¹⁹F in the p1/2–s1/2–d5/2 shell model with a Gaussian force

¹⁹F is modelled as three protons and four neutrons outside an inert ¹²C core, in the finite basis of the orbits 0p1/2, 1s1/2 and 0d5/2 at ε = 0, 3.1 and 3.9 MeV. They interact only through the force v exp(−r₁₂²/(0.8 b)²), for oscillator orbitals of length b, with v = −40, −40, 0 and 0 MeV in triplet-even, singlet-even, triplet-odd and singlet-odd states. Bound the ground-state energy E, the lowest of 3,147 levels.

Bounds are rounded outwards (lower ones down, upper ones up). Gaps come from the printed numbers, and each set of other percentages is rounded to sum to 100%, counting any unlisted rest.

Diagonal elements of the interaction V, in MeV:
p1/2–p1/2, J = 0, 1: −1.53, −2.04
p1/2–s1/2, J = 0, 1: −2.27, −1.51 (T = 0) and 0, −0.76 (T = 1)
p1/2–d5/2, J = 2, 3: −2.16, −1.69 (T = 0) and −0.04, −1.22 (T = 1)
s1/2–s1/2, J = 0, 1: −2.06, −2.06
s1/2–d5/2, J = 2, 3: −0.69, −1.74 (T = 0) and −1.04, 0 (T = 1)
d5/2–d5/2, J = 0…5: −2.34, −1.33, −0.71, −0.96, −0.37, −1.87
Between J = 0 pairs in p1/2, s1/2, d5/2, V ≈ [−1.53, −0.44, −1.55; −0.44, −2.06, −0.76; −1.55, −0.76, −2.34].

Average over all determinants of protons (p1/2)² (s1/2)¹, neutrons (p1/2)² (s1/2)². Pair counts times means of the unrounded V, isospin 0 then 1, are 3·(−2.042) + 3·(−1.528) for p1/2–p1/2, 3·(−1.700) + 9·(−0.567) for p1/2–s1/2 and 1.5·(−2.058) + 1.5·(−2.058) for s1/2–s1/2. With Σε = 9.3, this centroid gives E ≤ −17.78.

H is the sum over 21 pairs of V + (ε₁ + ε₂)/6, whose lowest eigenvalues, with their (J, T), are at least −3.176 (0⁺, 1), −2.432 (1⁺, 0), −1.751 (0⁻, 0) and −1.514 (2⁻, 0). So E ≥ 21·(−3.176) ≥ −66.70. By Sasaki's bound one pair state holds at most (7 − 1)/2 = 3 pairs, so filling the multiplets gives E ≥ 9·(−3.176) + 9·(−2.432) + 3·(−1.751) ≥ −55.73.

Minimizing ⟨H⟩ over two-body density matrices that obey necessary conditions gives a lower bound. Coupled to good angular momentum, the matrix has 30 entries, with ⟨T²⟩ ≥ 3/4. D, Q and G require ⟨O†O⟩ ≥ 0 for O = aa, a†a† and a†a, and T1 and T2 require ⟨O†O + OO†⟩ ≥ 0 for a†a†a† and a†a†a, in blocks labelled by the rank, parity and isospin of O. Where a row's optimum clearly violates a block not yet imposed, one is named.
conditions | blocks, largest size | E ≥ | gap | violated eigenvalue | time
D | 16, 3 | −66.68 | 2793% | G(1⁺, 0): −4.2 | 20 ms
DQ | 32, 3 | −64.65 | 2673% | G(1⁺, 0): −2.6 | 30 ms
DG | 36, 3 | −22.14 | 158% | Q(1⁺, 0): −0.019 | 30 ms
DQG | 52, 3 | −22.13 | 157% | T2(1/2⁺, 1/2): −0.074 | 50 ms
+T1 | 75, 8 | −22.07 | 154% | T2(1/2⁺, 1/2): −0.057 | 80 ms
+T2 | 102, 24 | −21.16 | 100% | – | 0.2 s
From above, Hartree–Fock (80 ms) gives −17.78 and diagonalization in the better parity sector (1,568 states, 50 ms) gives −19.47. So −21.16 ≤ E ≤ −19.47 MeV, with the lower bound from the +T2 row, whose own certificate isn't printed. Gaps to that upper bound are shares of 1.69 MeV, the trial state's gain below the centroid.

In the trial state, the DQG certificate's squares make up its gap of 2.66 MeV (G 84%, D 15%, Q 1%). Of its 20 G blocks, these matter most. Listed, from unrounded values, are the lowest eigenvalue at the DQ optimum, the MeV lost if the block is dropped, its squares' value in the trial state, and the main transitions in its leading square.
block | eigenvalue | loss | value | transitions
(1⁺, 0) | −2.58 | 3.1 | 0.89 | 85% d5/2→d5/2, 14% s1/2→s1/2
(3⁻, 0) | −1.92 | 0.84 | 0.23 | 90% d5/2→p1/2, 10% p1/2→d5/2
(3⁺, 0) | −1.50 | 0.34 | 0.37 | 65% d5/2→d5/2, 27% d5/2→s1/2, 8% s1/2→d5/2
(1⁻, 0) | −2.08 | 0.32 | 0.13 | 93% s1/2→p1/2, 7% p1/2→s1/2
(2⁻, 0) | −1.87 | 0.22 | 0.07 | 97% d5/2→p1/2
(1⁺, 1) | −0.59 | 0.20 | 0.32 | 58% p1/2→p1/2, 36% d5/2→d5/2, 6% s1/2→s1/2
(2⁻, 1) | −0.39 | 0.074 | 0.13 | 96% d5/2→p1/2, 4% p1/2→d5/2
(0⁻, 0) | −2.04 | 0.054 | 0.04 | 100% s1/2→p1/2

The orbits' occupations (uncertified), and the number of pairs in the fullest J = 0 isotriplet, with I the total spin:
optimum | p1/2 | s1/2 | d5/2 | pairs | ⟨I²⟩
DQ | 2.35 | 1.31 | 3.34 | 20.40 | −158.7
DQG | 3.59 | 1.72 | 1.69 | 3.08 | 0.0
+T1 | 3.57 | 1.73 | 1.70 | 3.12 | 0.0
+T2 | 3.61 | 1.77 | 1.61 | 2.93 | 0.7
Hartree–Fock | 4.00 | 3.00 | 0 | 3.00 | 0.8
diagonalization | 3.81 | 2.44 | 0.75 | 2.89 | 0.8

Neighbouring nuclei, with the same H, have these two lower bounds and upper bound:
nucleus | DQG | +T2, proton number fixed exactly | E ≤
¹⁷F | −14.15 | −12.70 | −12.14
¹⁸F | −18.11 | −16.54 | −15.22
¹⁹F | −22.13 | −20.22 | −19.47
²⁰F | −25.70 | −23.10 | −21.17
²¹F | −29.29 | −25.97 | −25.35
For ¹⁹F itself, fixing the proton number sharpens the result to E ≥ −20.22 MeV. Removing a neutron from ¹⁹F changes E by 2.93 to 5.00 MeV. E(¹⁸F) + E(²⁰F) − 2E(¹⁹F) is between −0.70 and 4.05, which leaves its sign open.